Raising a 2-RDM bound without knowing the answer: 6 electrons in 6 orbitals of [3]dendralene with its C3–C4 bond stretched to 2.70 Å

[3]dendralene (C₆H₈, SMILES C=CC(=C)C=C, with its heavy atoms numbered from the left), with its C3–C4 bond stretched from 1.34 to 2.70 Å. Bond lengths in Å: C1–C2 1.33. We keep 6 electrons in 6 localized RHF/6-31G orbitals, and freeze the other 38. Filled in the mean field: 1 = sp(C3), 2 = π(C1–C2), 3 = p(C4). Empty: 4 = p(C3), 5 = π*(C1–C2), 6 = pz(C4).

H = Σ h_pq E_pq + ½ Σ (pq|rs)(E_pq E_rs − δ_qr E_ps), where E_pq = a_p†a_q + b_p†b_q, and a and b annihilate up and down electrons. Our bounds are for this finite model, defined by these rounded integrals, with h_pq = h_qp, (pq|rs) = (qp|rs) = (rs|pq) and all others zero. Repulsion integrals under 6 were replaced by their mean field. All energies are in millihartree.
h11 = −1970, h22 = −1584, h33 = −1522, h44 = −1635, h55 = −1242, h66 = −1646, h12 = −33, h15 = −34, h16 = −19, h23 = −20, h24 = −94, h25 = 136, h26 = −12, h34 = −26, h35 = 2, h45 = 46, h56 = −6
(11|11) = 580, (11|22) = 237, (11|33) = 248, (11|44) = 483, (11|55) = 227, (11|66) = 330, (22|22) = 428, (22|33) = 130, (22|44) = 283, (22|55) = 448, (22|66) = 152, (33|33) = 527, (33|44) = 190, (33|55) = 126, (33|66) = 492, (44|44) = 557, (44|55) = 269, (44|66) = 247, (55|55) = 499, (55|66) = 147, (66|66) = 594
(14|14) = 53, (15|15) = 7, (16|16) = 62, (24|24) = 31, (25|25) = 130, (34|34) = 8, (36|36) = 30, (45|45) = 11, (46|46) = 7
(11|15) = 38, (11|16) = 91, (11|23) = 8, (11|24) = 60, (11|25) = −44, (11|34) = 22, (11|45) = 13, (11|56) = 15, (22|12) = 6, (22|15) = −17, (22|16) = 32, (22|24) = −43, (22|25) = −15, (22|26) = −6, (22|34) = 15, (22|35) = −8, (22|45) = 13, (33|15) = 9, (33|16) = −73, (33|24) = 14, (33|25) = −17, (33|26) = 9, (33|34) = −41, (33|35) = 13, (44|12) = 7, (44|15) = 24, (44|16) = 94, (44|23) = 8, (44|24) = 67, (44|25) = −50, (44|34) = 33, (44|45) = 16, (44|56) = 11, (55|15) = −21, (55|16) = 30, (55|23) = −6, (55|24) = −53, (55|25) = 8, (55|26) = −8, (55|34) = 14, (55|35) = −10, (55|45) = 9, (55|56) = −7, (66|15) = 16, (66|16) = −76, (66|24) = 23, (66|25) = −22, (66|26) = 11, (66|34) = −31, (66|35) = 12
(12|14) = 11, (12|25) = −12, (13|14) = 8, (13|36) = −10, (14|46) = 17, (15|16) = 8, (15|24) = 10, (16|24) = 15, (16|25) = −7, (16|34) = 17, (25|45) = −34

We want a good lower bound on the energy E of the lowest singlet, and will compare with a trial state only at the end. The variational 2-RDM (two-electron reduced density matrix) lower bound, or bootstrap, is a semidefinite program. Its unknowns are the one- and two-body moments (expectation values), and it minimizes ⟨H⟩ under conditions that the true state meets. The moments that it finds, the minimizer, need not be those of any state. They can be taken real, and averaged over spin rotations. We start with the sum rules ⟨N⟩ = 6, ⟨E_pq N⟩ = 6⟨E_pq⟩ and ⟨S²⟩ = 0, and with ⟨O†O⟩ ≥ 0 for every O that removes two electrons (the P condition), adds two (Q) or moves one (G). At each step we try further conditions, going on to larger ones, up to a limit, if none gains much. We shortlist them by their results, and from that list keep the cheapest that gains at least half as much as the best.

For orbital 1, say, α1 = a1†a1, β1 = b1†b1, α1′ = 1 − α1, n1 = E11, m1 = 2 − n1, S1 is its spin, and z1, s1 and d1 project on zero, single and double occupation. Numbers are computed in floating point unless they are called proved. Proved bounds are rounded outwards. Unproved energies and gains can be off by 1 in their last digit, as we round them so that they add up. Working uses the printed numbers, an expectation value given without working uses the unrounded moments, and a 0 may be a small number rounded.

Step 1. P, Q and G give −6275.853. We show a few of the moments, rounded, in units of 10⁻⁴.
moment | meaning | minimizer
n4 | electrons in p(C3) | 6573
n6 | electrons in pz(C4) | 5133
m1 | holes in sp(C3) | 4446
m1n6 | holes in sp(C3) times electrons in pz(C4) | 5319
n4n6 | electrons in p(C3) times electrons in pz(C4) | 4600
m1n4 | holes in sp(C3) times electrons in p(C3) | 4163
S3·S4 | spin correlation of p(C4) and p(C3) | −3979
S1·S6 | spin correlation of sp(C3) and pz(C4) | −2595
S1·S3 | spin correlation of sp(C3) and p(C4) | −1599
E61 | an electron from sp(C3) to pz(C4) | −4709
E52² | a pair from π(C1–C2) to π*(C1–C2) | −3627
E61E43 | electrons from sp(C3) to pz(C4) and from p(C4) to p(C3) | −3597

Erdahl's T1 condition is ⟨O†O + OO†⟩ ≥ 0 for any sum O of products of three annihilators. The three-body terms cancel. T2 is like T1, but for products of a creator followed by two annihilators. The negative eigenvalues of the whole T1 matrix, over spin orbitals, add up to −9759 in those units, with most weight on products of the orbitals 245 (11%), 136 (8%), 336 (8%) and 146 (7%). Those of T2 add up to −40364, led by 3†25 (3%), 1†16 (3%), 3†14 (3%) and 4†36 (3%).

To find the numbered tests, we scan thousands of simple inequalities at the minimizer, and pick a few that it breaks, favouring short ones with a large estimated gain.

(1) X = n6 − m1, the electrons in sp(C3) and pz(C4) less 2, takes integer values, so X² ≥ X.
⟨X⟩ = ⟨n6 − m1⟩ = 5133 − 4446 = 687
⟨X²⟩ = ⟨m1 + n6 + 2 z1 + 2 d6 − 2 m1n6⟩ = 4446 + 5133 + 2(261) + 2(420) − 2(5319) = 303
⟨½X(X − 1)⟩ = ½(303) − ½(687) = −192, which is impossible.

(2) W = 8 S1·S6 + 5 S1·S3 vanishes unless sp(C3) has an unpaired electron. If only orbital 6 has one too, W ≥ −6, and if only 3 has, W ≥ −15/4. If both have, W is 13/4 in the quartet and −27/4 or ¼ in the doublets. So W ≥ −(27/4) s1.
⟨(27/4) s1 + 8 S1·S6 + 5 S1·S3⟩ = (27/4)(3924) + 8(−2595) + 5(−1599) = −2268, which is impossible.

(3) The spin of sp(C3) can't pair fully with p(C4) and pz(C4) at once. They have spin j ≤ 1, and its product with a spin ½ is at least −(j + 1)/2. So S1·(S3 + S6) ≥ −s1.
⟨s1 + S1·S3 + S1·S6⟩ = 3924 + (−1599) + (−2595) = −270, which is impossible.

Braces limit O to some orbitals. Three sets in braces give the orbitals for each of O's three factors. Doublet or quartet limits O to that spin. We can ask that a few orbitals have a positive reduced density matrix, with only the electron numbers and spins that the other orbitals can complete. Its higher moments are new unknowns, shared with any other condition on those orbitals.
A condition's cost is its number of Lagrange multipliers: one for an equation or inequality, and r(r + 1)/2 for each spin block with r rows, which makes 2034 for P, Q and G. Its least eigenvalue is that of its matrix at the current minimizer, in the moments' units, with a row for each distinct product of operators. Its gain is the rise in the bound when we add it and solve again. A density matrix has a row for each allowed state. Higher moments are chosen to make the least eigenvalue as large as possible, even where kept conditions share them.
To search for good orbitals for a type of condition, we estimate the gains of many choices, solve with up to three of the most promising, and list the best. Other candidates may just take the orbitals of a numbered test. In all we solve with 21 conditions, and list 11.
condition | cost | least eigenvalue | gain
(2) alone | 1 | – | 1.447
density matrix of {1,6} | 15 | −24 | 0.402
density matrix of {1,3} | 15 | −55 | 0.361
(1) for every choice of orbitals | 15 | – | 0.402
T1 on {1,3,6} | 37 | −290 | 1.620
T2 on {3,5} | 39 | −76 | 0.075
quartet T2 on {1,3,6} | 45 | −182 | 1.871
(3) for every choice of orbitals | 60 | – | 0.785
density matrix of {1,3,6} | 105 | −33 | 4.081
(2) for every choice of orbitals | 120 | – | 1.447
quartet T2 on {1,4,6}†{1,4,6}{3,4,6} | 171 | −196 | 3.292
We keep the density matrix of {1,3,6}, and the bound rises to −6271.772.

Step 2. From here on we mostly pick moments that have changed a lot, or that a test below depends on.
moment | meaning | last minimizer | minimizer
s3 | p(C4) singly occupied | 7989 | 8053
S1·S2 | spin correlation of sp(C3) and π(C1–C2) | 101 | −19
S1·S5 | spin correlation of sp(C3) and π*(C1–C2) | 210 | 61
E61 | an electron from sp(C3) to pz(C4) | −4709 | −4897
E43m3 | an electron from p(C4) to p(C3), times holes in p(C4) | −859 | −1139

The negative eigenvalues of T1 add up to −8314, led by 125 (9%), 245 (9%), 256 (7%) and 136 (6%). Those of T2 add up to −35075, led by 3†25 (3%), 6†14 (2%), 6†25 (2%) and 6†16 (2%).

(4) This tests the amplitude for moving an electron from p(C4) to p(C3) with the T1 operators u = a3b3a6, v = b3a4a6 and w = b3a5a6, writing (u,v) for ⟨u†v + vu†⟩.
(u,u) = ⟨α3β3α6 + α3′β3′α6′⟩ = ⟨1 − α3 − β3 − α6 + α3β3 + α3α6 + β3α6⟩ = 164
(v,v) = ⟨β3α4α6 + β3′α4′α6′⟩ = ⟨1 − β3 − α4 − α6 + β3α4 + β3α6 + α4α6⟩ = 2743
(w,w) = ⟨β3α5α6 + β3′α5′α6′⟩ = ⟨1 − β3 − α5 − α6 + β3α5 + β3α6 + α5α6⟩ = 2691
(u,v) = ⟨a4†a3 − a4†a3β3 − a4†a3α6⟩ = −778
(u,w) = ⟨a5†a3 − a5†a3β3 − a5†a3α6⟩ = 362
(v,w) = ⟨−a5†a4 + a5†a4β3 + a5†a4α6⟩ = −59
For O = 8u + 2v − w, (O,O) = 64(164) + 4(2743) + 2691 + 32(−778) − 16(362) − 4(−59) = −6293, which is impossible.

We solve with 28 conditions, and list 12.
condition | cost | least eigenvalue | gain
(4) with any coefficients | 6 | −93 | 0.433
T1 on {3}{6}{3,4,5} | 18 | −109 | 0.450
T2 on {3,5} | 39 | −24 | 0.006
density matrix of {2,4,5} | 105 | −8.0 | 0.953
quartet T2 on {1,4,6}†{1,4,6}{3,4,6} | 171 | −252 | 0.924
T1 on {1,2,4,5} | 220 | −157 | 1.892
quartet T2 on {1,4,5,6}†{1,4,6}{3,4,6} | 300 | −284 | 1.189
quartet T2 on {1,3,4,6} | 300 | −298 | 1.061
density matrix of {1,2,4,5} | 860 | −5.1 | 4.562
T1 on {2,3,4,5,6} | 875 | −283 | 4.223
T1 on {2,3}{1,2,5,6}{2,3,4,5} | 885 | −314 | 4.725
quartet T2 on {1,3,6}†{1,3,4,5,6}{2,3,4,5,6} | 1035 | −286 | 2.676
We keep the density matrix of {1,2,4,5}, and the bound rises to −6267.210.

Step 3.
moment | meaning | last minimizer | minimizer
s3 | p(C4) singly occupied | 8053 | 8292
S2·S6 | spin correlation of π(C1–C2) and pz(C4) | 17 | −40
S5·S6 | spin correlation of π*(C1–C2) and pz(C4) | −37 | −127
E43 | an electron from p(C4) to p(C3) | 3092 | 3211
E61 | an electron from sp(C3) to pz(C4) | −4897 | −4912

The negative eigenvalues of T1 add up to −5790, led by 336 (7%), 256 (6%), 146 (6%) and 125 (6%). Those of T2 add up to −24552, led by 4†36 (3%), 6†16 (3%), 3†25 (3%) and 3†14 (3%).

(5) This tests the amplitude for moving an electron from p(C4) to p(C3) with the T1 operators u = a3b3a6, v = a1a3b3, w = a1b3a4 and x = a3b4a6.
(u,u) = ⟨α3β3α6 + α3′β3′α6′⟩ = ⟨1 − α3 − β3 − α6 + α3β3 + α3α6 + β3α6⟩ = 152
(v,v) = ⟨α1α3β3 + α1′α3′β3′⟩ = ⟨α1′ − α1′α3 − α1′β3 + α3β3⟩ = 1502
(w,w) = ⟨α1β3α4 + α1′β3′α4′⟩ = ⟨α1′ − α1′β3 − α1′α4 + β3α4⟩ = 4240
(x,x) = ⟨α3β4α6 + α3′β4′α6′⟩ = ⟨1 − α3 − β4 − α6 + α3β4 + α3α6 + β4α6⟩ = 4603
(u,v) = ⟨−a6†a1 + a6†a1α3 + a6†a1β3⟩ = −320
(u,w) = ⟨a3†a6†a4a1⟩ = −277
(u,x) = ⟨−b4†b3 + b4†b3α3 + b4†b3α6⟩ = 820
(v,w) = ⟨a4†a3α1′ − a4†a3β3⟩ = −1832
(v,x) = ⟨a6†b4†b3a1⟩ = −1138
(w,x) = 0
For O = 18u + 8v + 4w − x, (O,O) = 324(152) + 64(1502) + 16(4240) + 4603 + 288(−320) + 144(−277) − 36(820) + 64(−1832) − 16(−1138) − 8(0) = −42789, which is impossible.

We solve with 16 conditions, and list 8.
condition | cost | least eigenvalue | gain
(5) alone | 1 | – | 0.461
T1 on {1,3,4,6} | 220 | −173 | 1.050
T2 on {3,4,6} | 423 | −60 | 0.033
density matrix of {1,3,4,6} | 860 | −7.5 | 2.681
T1 on {1,3,4,5,6} | 875 | −265 | 2.445
T1 on {2,3}{1,2,5,6}{2,3,4,5} | 885 | −317 | 2.616
quartet T2 on {1,2,4,5,6}†{1,4,5,6}{3,4,5,6} | 1275 | −232 | 1.444
quartet T2 on {1,3,4,5,6} | 1275 | −237 | 1.507
We keep the density matrix of {1,3,4,6}, and the bound rises to −6264.529.

Step 4.
moment | meaning | last minimizer | minimizer
S2·S3 | spin correlation of π(C1–C2) and p(C4) | −221 | −120
S2·S6 | spin correlation of π(C1–C2) and pz(C4) | −40 | −122
S3·S4 | spin correlation of p(C4) and p(C3) | −4314 | −4498
E61E34 | electrons from sp(C3) to pz(C4) and from p(C3) to p(C4) | 560 | −353
E61E43 | electrons from sp(C3) to pz(C4) and from p(C4) to p(C3) | −3592 | −4092

The negative eigenvalues of T1 add up to −4358, led by 125 (7%), 256 (7%), 245 (6%) and 235 (6%). Those of T2 add up to −17815, led by 6†25 (3%), 3†25 (3%), 6†16 (2%) and 3†16 (2%).

We solve with 15 conditions, and list 6.
condition | cost | least eigenvalue | gain
T2 on {1,2,3} | 423 | 86 | 0.000
density matrix of {1,3,5,6} | 860 | −4.1 | 1.348
T1 on {1,2,3,5,6} | 875 | −213 | 1.282
T1 on {2,3}{1,2,5,6}{2,3,4,5} | 885 | −187 | 1.566
quartet T2 on {1,3,4,5,6} | 1275 | −105 | 0.477
quartet T2 on {1,2,3,4,5,6}†{1,3,4,5}{2,3,4,5} | 1830 | −127 | 1.023
We keep the density matrix of {1,3,5,6}, and the bound rises to −6263.181.

Step 5.
moment | meaning | last minimizer | minimizer
s3 | p(C4) singly occupied | 8354 | 8441
S2·S3 | spin correlation of π(C1–C2) and p(C4) | −120 | −140
S5·S6 | spin correlation of π*(C1–C2) and pz(C4) | −173 | −202
E43 | an electron from p(C4) to p(C3) | 3252 | 3158
E61 | an electron from sp(C3) to pz(C4) | −4982 | −5026

The negative eigenvalues of T1 add up to −3309, led by 146 (8%), 136 (8%), 235 (8%) and 125 (8%). Those of T2 add up to −13506, led by 6†25 (3%), 3†25 (3%), 6†36 (2%) and 3†16 (2%).

T2′ extends T2 by letting each of its two squares add its own single annihilators, on any of the same orbitals, to O. A triangle inequality says that the probabilities of an occupation pattern on three spin orbitals and of its opposite have a nonnegative sum.
We solve with 13 conditions, and list 7.
condition | cost | least eigenvalue | gain
all triangle inequalities | 440 | 29 | 0.000
density matrix of {1,2,3,6} | 860 | −3.4 | 0.687
quartet T2 on {1,2,3,6}†{1,2,4,5,6}{2,3,4,5,6} | 1830 | −124 | 0.620
T2 on {2,3,4,5} | 2380 | −40 | 0.063
all of T1 | 2695 | −205 | 2.967
T2′ on {1,2,3,6} | 2928 | −115 | 0.215
T2 on {1,2,3,4,5,6}†{1,6}{1,2,3,5,6} | 5559 | −189 | 0.901
We keep all of T1, and the bound rises to −6260.214.

We stop here, at our limit of five steps.

How much is still missing? The bound has risen by 15.639, while the sum of T2's negative eigenvalues, in units of 10⁻⁴, has gone from −40364 to −651. But that sum can't see what T2 itself misses, so a small one doesn't mean a small gap. To know, we need an upper bound.
A configuration lists the number of electrons in each orbital. The upper bound comes from a trial state, here the lowest singlet eigenvector, at −6258.238. Its main configurations, with their weights rounded down, are 121101 39.2%, 221100 28.0%, 222000 11.4%, 221010 5.2%, 121011 4.5%, 122001 2.0%. So the gap was 17.615 and is now 1.976, with 89% of it closed.

These five additions cost 5380. Leaving out each addition in turn would lose 0.000, 0.539, 1.003, 0.241 and 2.967. So the density matrix of {1,3,6} could now be dropped. For comparison, P, Q and G would leave 3.961 with all of T1 at a cost of 2695, or 1.433 with all of T2′ at a cost of 30201.

For the conditions that we kept, the Lagrange multipliers write H as a constant plus terms with nonnegative expectation values (a sum-of-squares certificate, too long to print). Rounding them and the trial state, checking in exact arithmetic and rounding the result outwards proves −6260.215 ≤ E ≤ −6258.237.
Evaluating the certificate in the trial state shows where the remaining gap is, rounded so as to add up: 0.034 in P, 0.098 in Q, 0.507 in G, 0.134 in the density matrix of {1,2,4,5}, 0.240 in the density matrix of {1,3,4,6}, 0.112 in the density matrix of {1,3,5,6} and 0.851 in all of T1. The other condition has under 0.001.